Boundary terms in a cluster bound for the spinless model with two repulsions on the chain of linked triangles at n = 1/2

Spinless fermions move on an infinite one-dimensional lattice with sites A, B and C in each cell. Each cell's bonds, with the far end's cell offset in brackets, are of five types:
  α (in triangles): A–B, B–C, with t = 1, V = 2
  β (in triangles): A–C, with t = 1, V = 2
  γ (links): C–A(1), with t = 1, V = 2
  δ (farther pairs): A–A(1), C–C(1), with t = 0, V = 1.5
  ζ (farther pairs): B–A(1), C–B(1), with t = 0, V = 1.5
Coordination numbers are 6 for A and C, and 4 for B.

  H = Σ_bonds [−t T_ij + V q_i q_j],

with T_ij = c†_i c_j + h.c. and q_i = n_i − ½. There are n = 1/2 fermions per site, or 3/2 per cell, and e is the ground-state energy per site.

Take the cluster B0 C0 A1 B1 C1 A2, with sites numbered 1 to 6 in that order. Sites are named by position, so B1 is site B of cell 1. Which equalities between the means of equivalent operators raise its lower bound on e most, once the weights of H's own terms are optimized?

Bounds are rounded outwards (lower ones down, upper ones up). Gaps and percentages come from the printed numbers.

Averaging a ground state over the lattice's symmetries keeps its energy and gives equivalent terms equal means. The equivalent sites are A ~ C. So if a cluster operator h has the same total coefficient, for each type of term, as one cell of H − μ Σ q_i, then 3e = ⟨h⟩, which is at least the lowest level λ of h over all sectors of particle number. Each bound has its own best μ, and a cluster's means refer to a mixture of the lowest states of h with the right density. The cluster has the bonds α 12 34 45, β 35, γ 23 56, δ 25 36, ζ 13 24 46. Equal weights give
  h = −(2/3)(T_12 + T_34 + T_45) − T_35 − 0.5(T_23 + T_56) + (4/3)(q_1 q_2 + q_3 q_4 + q_4 q_5) + 2 q_3 q_5 + (q_1 q_3 + q_2 q_3 + q_2 q_4 + q_4 q_6 + q_5 q_6) + 1.5(q_2 q_5 + q_3 q_6) − μ[0.5(q_1 + q_2 + q_3 + q_4 + q_5 + q_6)],
and e ≥ −1.1682 at μ ≈ 0.00. The largest sector has 20 states. Some of the means that should agree are (uncertified)
  T_12 0.936, T_34 0.650, T_45 0.498;
  q_1 q_2 −0.241, q_3 q_4 −0.089, q_4 q_5 −0.044;
  T_23 0.178, T_56 0.488;
  q_2 q_3 0.013, q_5 q_6 −0.092;
  q_1 q_3 −0.022, q_2 q_4 −0.043, q_4 q_6 −0.114;
  q_2 0.106, q_3 −0.096, q_5 −0.072, q_6 0.379;
  q_1 −0.115, q_4 −0.202.
The optimized weights, at μ = 1.08, round to
  h = −0.4 T_12 − 0.84 T_34 − 0.76 T_45 − T_35 − 0.59 T_23 − 0.41 T_56 + 0.38 q_1 q_2 + 2.19 q_3 q_4 + 1.43 q_4 q_5 + 2 q_3 q_5 + 2.15 q_2 q_3 − 0.15 q_5 q_6 + 1.59 q_2 q_5 + 1.41 q_3 q_6 + 1.31 q_1 q_3 + 1.21 q_2 q_4 + 0.48 q_4 q_6 − 0.25 q_2 − 1.07 q_3 − 0.86 q_5 + 0.02 q_6 − 0.18 q_1 − 0.9 q_4.
With 0, 1, 2, … fermions the lowest levels are about 5.12, −1.33, −2.927, −2.932, −2.937, −2.31, 1.88. The proved minimum gives e ≥ −2.9369/3 ≥ −0.9790. A separate certificate, not shown, has less rounded coefficients, and its own minimum over all particle numbers gives −0.9774.

Upper bounds come from trial states. Uncorrelated sites, filled at random, have energy 0. A Hartree–Fock state in a doubled cell (densities that differ by up to 0.14 on equivalent sites) gives e ≤ −0.8934. Matrix-product states of bond dimension 16 and 40 give e ≤ −0.9082 and −0.9083. A gap is the distance from a lower bound to −0.9083, relative to the energy 0.9083 gained over the uncorrelated sites.

If operators F and G are equivalent in the lattice, a multiple of F − G may be added to h, and the best one forces ⟨F⟩ = ⟨G⟩. For the five types of operator whose means disagree most, among simple ones on up to three orbitals, imposing just the most violated relation gives
  T_13 − T_46, with mean 0.345: e ≥ −0.9617;
  q_2 T_14 − q_3 T_14, with mean 0.110: e ≥ −0.9716;
  q_6 T_45 − q_3 T_12, with mean 0.110: e ≥ −0.9638;
  q_4 T_56 − q_1 T_23, with mean 0.090: e ≥ −0.9683;
  q_1 T_34 − q_4 T_12, with mean 0.069: e ≥ −0.9737.
Each step below makes such trials and keeps the best, reoptimizing all coefficients. An arrow is a translation, and ~ another symmetry.
step | F | G | their sites | ⟨F⟩, ⟨G⟩ before | both after | lower bound | its rise as a share of the starting gap
1 | T_13 | T_46 | B0 A1 → B1 A2 | 0.099, −0.246 | −0.046 | −0.9617 | 23%
2 | q_2 T_34 | q_3 T_12 | C0 A1 B1 ~ A1 B0 C0 | 0.070, 0.033 | 0.053 | −0.9603 | 2.0%
3 | q_1 T_34 | q_4 T_12 | B0 A1 B1 ~ B1 B0 C0 | −0.042, −0.081 | −0.069 | −0.9596 | 1.0%
4 | q_2 T_14 | q_3 T_14 | C0 B0 B1 ~ A1 B0 B1 | 0.018, −0.006 | 0.004 | −0.9591 | 0.7%
5 | q_4 T_13 | q_1 T_24 | B1 B0 A1 ~ B0 C0 B1 | 0.054, 0.043 | 0.056 | −0.9588 | 0.4%
6 | q_1 T_23 | q_4 T_23 | B0 C0 A1 ~ B1 C0 A1 | −0.057, −0.066 | −0.062 | −0.9586 | 0.3%
7 | q_2 T_46 | q_6 T_24 | C0 B1 A2 ~ A2 C0 B1 | −0.009, −0.020 | −0.010 | −0.9584 | 0.3%
8 | q_1 q_2 q_4 | q_1 q_3 q_4 | B0 C0 B1 ~ B0 A1 B1 | 0.016, 0.011 | 0.013 | −0.9582 | 0.3%
9 | q_6 T_45 | q_3 T_12 | A2 B1 C1 → A1 B0 C0 | 0.063, 0.055 | 0.057 | −0.9580 | 0.3%
10 | q_3 T_56 | q_5 T_23 | A1 C1 A2 ~ C1 C0 A1 | 0.075, 0.070 | 0.073 | −0.9579 | 0.1%
11 | q_5 T_36 | q_3 T_25 | C1 A1 A2 ~ A1 C0 C1 | −0.090, −0.094 | −0.091 | −0.9579 | 0%
12 | T_36 | T_25 | A1 A2 ~ C0 C1 | −0.350, −0.365 | −0.357 | −0.9576 | 0.4%

Optimizing the weights of H's terms imposes 13 relations and gives −0.9774. Whole families add to that:
family | more relations | lower bound | share of that gap closed
+ q_k T_ij | 20 | −0.9573 | 29%
+ T_ij | 3 | −0.9613 | 23%
+ q_k q_i q_j | 6 | −0.9649 | 18%
+ the families on up to two orbitals together | 3 | −0.9613 | 23%
+ the families on up to three orbitals together | 29 | −0.9566 | 30%
The single families' largest mismatches at the optimized weights are q_2 T_14 0.061 against q_3 T_14 −0.049; T_13 0.099 against T_46 −0.246; q_1 q_2 q_4 0.026 against q_1 q_3 q_4 −0.003.
The last row took 0.1 s from a warm start, and the twelve chosen relations reach 95% of its gain over their starting point.

The gap 0.0483 of the best bound splits among the terms of H by the difference of their uncertified means:
term | coefficient per site | mean in the bound | in the best trial state | part of the gap
T_ij on α bonds | −2/3 | 0.62192 | 0.58705 | 0.0232
q_i q_j on α bonds | 4/3 | −0.12118 | −0.10686 | 0.0191
T_ij on β bonds | −1/3 | 0.21640 | 0.22562 | −0.0031
q_i q_j on β bonds | 2/3 | 0.00385 | −0.01391 | −0.0118
T_ij on γ bonds | −1/3 | 0.56731 | 0.55783 | 0.0032
q_i q_j on γ bonds | 2/3 | −0.08747 | −0.08879 | −0.0009
q_i q_j on δ bonds | 1 | −0.05339 | −0.03097 | 0.0224
q_i q_j on ζ bonds | 1 | −0.00998 | −0.01388 | −0.0039
These approximate parts add up to 0.0482.

Result: −0.9566 ≤ e ≤ −0.9083, a gap of 5.3%. The lower bound comes from adding the families on up to three orbitals together, by a separate certificate that is not shown. The best mean-field energy found, −0.8934, is too high by 0.0149 to 0.0632.